Casimir bounds for Fe₉ as a ring of 9 with third-neighbour bonds

All 9 sites are Fe³⁺ (s = 5/2). H = Σ J Sᵢ·Sⱼ over 18 bonds (model values, cm⁻¹):
J = 60 on 1–4, 1–7, 2–5, 2–8, 3–6, 3–9, 4–7, 5–8, 6–9
J = 10 on 1–2, 1–9, 2–3, 3–4, 4–5, 5–6, 6–7, 7–8, 8–9
Bound E₀, the lowest of its 1.0×10⁷ energies, by splitting H into solvable pieces.

Bounds, including those in the coupled state's steps, are rounded outwards (lower ones down, upper ones up). Gaps, the slack and its shares come from the printed numbers.

If H is a sum of pieces, E₀ is at least the sum of their lowest eigenvalues. S(A) sums the spins on the sites A, so S(A)² = Σ s(s+1) + 2Σ Sᵢ·Sⱼ. Two such spins of sizes a and b, coupled to c (written a ⊗ b → c), have S(A)·S(B) = [c(c+1) − a(a+1) − b(b+1)]/2. Images are under the 18 symmetries generated by (2 9)(3 8)(4 7)(5 6) and (1 2 3 4 5 6 7 8 9).

Minimizing each bond, E₀ ≥ −9×10×(5/2)×(5/2 + 1) − 9×60×(5/2)×(5/2 + 1) = −5512.5. That would need S₁·S(2,4,7,9) = −4×8.75 = −35, below its minimum −27.5.

A star is a site with some of its neighbours. A linear program shares the couplings among stars:
  5 S₁·S(2,4,7) ≥ −5×(5/2)×(15/2 + 1) = −106.25 [18 images]
  20 S₁·S(4,7) ≥ −20×(5/2)×(5 + 1) = −300 [9 images]
Pairs in several pieces get their full J: 2×5 = 10 on 1–2; 2×20 + 4×5 = 60 on 1–4 (and pairs equivalent by symmetry). So E₀ ≥ −18×106.25 − 9×300 = −4612.5. No weights do better: ⟨Sᵢ·Sⱼ⟩ = −6.25 on 1–2, 1–9, 2–3, 3–4, 4–5, 5–6, 6–7, 7–8, 8–9; −7.5 on 1–4, 1–7, 2–5, 2–8, 3–6, 3–9, 4–7, 5–8, 6–9 obeys all such inequalities at this energy. But it makes S(1,4,7)² = 26.25 + 2×(−3×7.5) = −18.75, below its minimum 0.75.

Adding triangles:
  5 S₁·S(2,9) ≥ −5×(5/2)×(5 + 1) = −75 [9 images]
  30 S(1,4,7)² ≥ 30×(1/2)×(3/2) = 22.5; likewise S(2,5,8)² and S(3,6,9)²
Pairs in several pieces get their full J: 2×5 = 10 on 1–2 (and pairs equivalent by symmetry). Subtract the squares' s(s+1) terms, 270×8.75 = 2362.5. So E₀ ≥ −9×75 + 3×22.5 − 2362.5 = −2970. Bicliques such as S(1,3)·S(2,4,9) gain nothing.

S(A)², S(B)² and S(A)·S(B) commute, so mixed pieces are solvable too, bonded or not:
  (580/237) S(1,4,7)·S(2,3,5,6,8,9) + (5900/237) S(1,4,7)² + (290/237) S(2,3,5,6,8,9)² is least at 1/2 ⊗ 1 → 1/2: (580/237)×(−1) + (5900/237)×(3/4) + (290/237)×2 = 1475/79 [3 images]
  −(420/79) S₁·S(3,5,6,8) + (105/79) S(3,5,6,8)² is least at 5/2 ⊗ 5 → 15/2: −(420/79)×(25/2) + (105/79)×30 = −2100/79 [9 images]
  −(80/79) S₁·S(3,8) + (25/79) S(3,8)² is least at 5/2 ⊗ 4 → 13/2: −(80/79)×10 + (25/79)×20 = −300/79 [9 images]
Pairs in several pieces get their full J: 210/79 + 3×580/237 = 10 on 1–2; 2×210/79 + 3×580/237 − 2×80/79 − 2×420/79 = 0 on 1–3; 11800/237 + 2×210/79 + 2×580/237 = 60 on 1–4; 210/79 + 3×580/237 + 50/79 − 2×420/79 = 0 on 1–5 (and pairs equivalent by symmetry). Subtract the squares' s(s+1) terms, (23670/79)×(35/4) = 414225/158. So E₀ ≥ 3×1475/79 − 9×2100/79 − 9×300/79 − 414225/158 = −448575/158.

Any state's mean energy bounds E₀ from above. A collinear state with 2, 4, 6, 8 down frustrates 1–7, 1–9, 2–8, 3–9 and gives −6×375 − 8×62.5 + 62.5 + 3×375 = −1562.5. In a coupled state Sᵢ acts as gᵢS(A) (projection theorem), with g = 1 at first. Joining A to B adds the energy K times the product S(A)·S(B), where K = Σ J gᵢgⱼ over the bonds between them:
  S₁ with S₄, 5/2 ⊗ 5/2 → 3: product (12 − 8.75 − 8.75)/2 = −2.75, K = 60, energy −165; g scales by 1/2 and 1/2.
  S₂ with S₅, 5/2 ⊗ 5/2 → 2: product (6 − 8.75 − 8.75)/2 = −5.75, K = 60, energy −345; g scales by 1/2 and 1/2.
  S₃ with S₉, 5/2 ⊗ 5/2 → 3: product (12 − 8.75 − 8.75)/2 = −2.75, K = 60, energy −165; g scales by 1/2 and 1/2.
  S(2,5) with S₈, 2 ⊗ 5/2 → 1/2: product (0.75 − 6 − 8.75)/2 = −7, K = 2×60×(1/2) = 60, energy −420; g scales by (6 − 7)/0.75 = −4/3 and 7/3.
  S(1,4) with S(2,5,8), 3 ⊗ 1/2 → 7/2: product (15.75 − 12 − 0.75)/2 = 1.5, K = 2×10×(−2/3)×(1/2) = −20/3, energy −10; g scales by (12 + 1.5)/15.75 = 6/7 and 1/7.
  S(1,2,4,5,8) with S₇, 7/2 ⊗ 5/2 → 1: product (2 − 15.75 − 8.75)/2 = −11.25, K = 2×60×(3/7) + 10×(1/3) = 1150/21, energy −8625/14; g scales by (15.75 − 11.25)/2 = 9/4 and −5/4.
  S(1,2,4,5,7,8) with S₆, 1 ⊗ 5/2 → 7/2: product (15.75 − 2 − 8.75)/2 = 2.5, K = 10×(−3/14) + 10×(−5/4) = −205/14, energy −1025/28; g scales by (2 + 2.5)/15.75 = 2/7 and 5/7.
  S(1,2,4…8) with S(3,9), 7/2 ⊗ 3 → 1/2: product (0.75 − 15.75 − 12)/2 = −13.5, K = 2×10×(27/98)×(1/2) + 10×(−3/49)×(1/2) + 2×60×(1/2)×(5/7) + 10×(3/14)×(1/2) = 4545/98, energy < −626.09.
So E₀ ≤ −2×165 − 345 − 420 − 10 − 8625/14 − 1025/28 − 626.09 < −2383.7, with S = 1/2.

method | certified E₀ | relative gap to −2658.0
18 bonds | ≥ −5512.5 | 107%
+ 99 stars | ≥ −4612.5 | 74%
+ 3 triangles | ≥ −2970.0 | 12%
+ 27 bicliques | ≥ −2970.0 | 12%
21 pieces as above | ≥ −2839.1 | 6.8%
SDP, ⟨O†O⟩ ≥ 0 for O linear in the spins (4 moments, <0.1 s) | ≥ −3102.6 | 17%
SDP, O quadratic (54 moments, <0.1 s) | ≥ −2726.6 | 2.6%
collinear | ≤ −1562.5 | 41%
coupled | ≤ −2383.7 | 10%
matrix-product state (80 multiplets kept, S = 1/2, 2 s) | ≤ −2658.0 | 0

Uncertified ⟨Sᵢ·Sⱼ⟩, averaged over images, in the matrix-product state (coupled state in brackets): −5.36 (−1.46) on 1–2, −4.03 (−4.17) on 1–4. The last split's slack, −2658 + 2839.1 = 181.1, divides among its pieces by how far their means in that state (from unrounded correlations) exceed their minima:
piece | mean | minimum | share with images
(580/237) S(1,4,7)·S(2,3,5,6,8,9) + (5900/237) S(1,4,7)² + (290/237) S(2,3,5,6,8,9)² | 50 | 1475/79 | 52%
−(420/79) S₁·S(3,5,6,8) + (105/79) S(3,5,6,8)² | −18.75 | −2100/79 | 39%
−(80/79) S₁·S(3,8) + (25/79) S(3,8)² | −2.0 | −300/79 | 9%